Two equal rooms joined by one door

The hard box 0 < x < 6, 0 < y < 3 has a thin hard wall at x = 3, open for 1 < y < 2. Bound the lowest levels of the continuum −∇².

Bounds, including those on the lowest level's shift, are rounded outwards (lower ones down, upper ones up). Gaps and the shift come from the printed numbers.

Without the wall, the first levels are 5π²/36 = 1.371 and 2π²/9 = 2.19325. With the door shut, the first is 2π²/9 = 2.19325. At energy E, the mode sin qy with q = mπ/3 has κ = √(q² − E), and with unit value at the wall and zero at both ends, its slope drops there by D = 2κ coth 3κ.

Weinstein's method lowers the levels by relaxing ψ = 0 on the wall to the single condition ∫gψ dy = 0. Take g = 1 on (0, 0.75), 4 on (0.75, 1), 4 on (2, 2.25) and 1 on (2.25, 3), so that G = ∫g sin qy dy = [1 + 3 cos(3q/4) − 4 cos(q) + 4 cos(2q) − 3 cos(9q/4) − cos(3q)]/q. At E = 1.95:

m | κ | D | G | G²/D ≤
1 | 0.923784i | −4.7601 | 2.14156 | −0.9634
3 | 2.814 | 5.628 | 1.8326 | 0.5968
5 | 5.046 | 10.09 | −1.192 | 0.1409
7 | 7.196 | 14.39 | 0.306 | 0.0066
9 | 9.321 | 18.64 | 1.5112 | 0.1226
11 | 11.434 | 22.87 | −0.542 | 0.0129
13 | 13.54 | 27.08 | −0.459 | 0.0078
15 | 15.646 | 31.29 | 0.907 | 0.0263
17 | 17.75 | 35.50 | 0.126 | 0.0005
19 | 19.85 | 39.70 | −0.314 | 0.0025

The modes that the table skips have G = 0. The later terms add at most 0.0110, for a total of at most −0.0355. A negative total means that the constraint removes the one level below E, so λ₁ ≥ 1.95. From above, let ψ solve −∇²ψ = Eψ in each room. Across the door it is piecewise linear, with 0 at the ends and 1 at 1.5. Its transform is F = [−2 sin(q) + 4 sin(3q/2) − 2 sin(2q)]/q². At E = 2.05:

m | κ | D | F | F²D ≤
1 | 0.9764104i | −9.0571 | 0.48868 | −2.162
3 | 2.7964 | 5.593 | −0.4053 | 0.919
5 | 5.036 | 10.07 | 0.2723 | 0.747
7 | 7.189 | 14.38 | −0.139 | 0.278
9 | 9.315 | 18.63 | 0.045 | 0.038
11 | 11.43 | 22.86 | −0.004 | 0.001
13 | 13.54 | 27.08 | 0.003 | 0.001
15 | 15.643 | 31.29 | −0.016 | 0.009
17 | 17.745 | 35.49 | 0.0236 | 0.020
19 | 19.845 | 39.69 | −0.019 | 0.015

The modes that the table skips have F = 0. The later terms add at most 0.021, for a total of at most −0.113. This has the sign of ∫|∇ψ|² − Eψ², so λ₁ ≤ 2.05. With several functions of each kind the sums become matrices, whose negative eigenvalues count the levels. The first row below starts afresh, with a constant g on each piece of wall and a single hat function in each door, and later rows subdivide these, most finely near the wall's tips. Levels that the first row already fixes to within 0.05% are left out.

functions g, ψ | λ₁ | λ₃ | λ₄ | λ₁'s gap/shift | time
2, 1 | 1.85 to 2.05 | 4.25 to 4.85 | 5.421 to 5.484 | 97% | 90 ms
6, 3 | 1.961 to 2.012 | 4.56 to 4.74 | 5.451 to 5.467 | 25% | 90 ms
12, 7 | 1.979 to 1.993 | 4.626 to 4.669 | 5.456 to 5.460 | 6.8% | 0.1 s
26, 17 | 1.98568 to 1.98663 | 4.645 to 4.649 | 5.458 to 5.459 | 0.46% | 0.3 s

The shift of λ₁ from the shut room is 0.2066 to 0.2076, and the table divides by the first. This shift is also the splitting from the lowest odd state, since that ignores the door.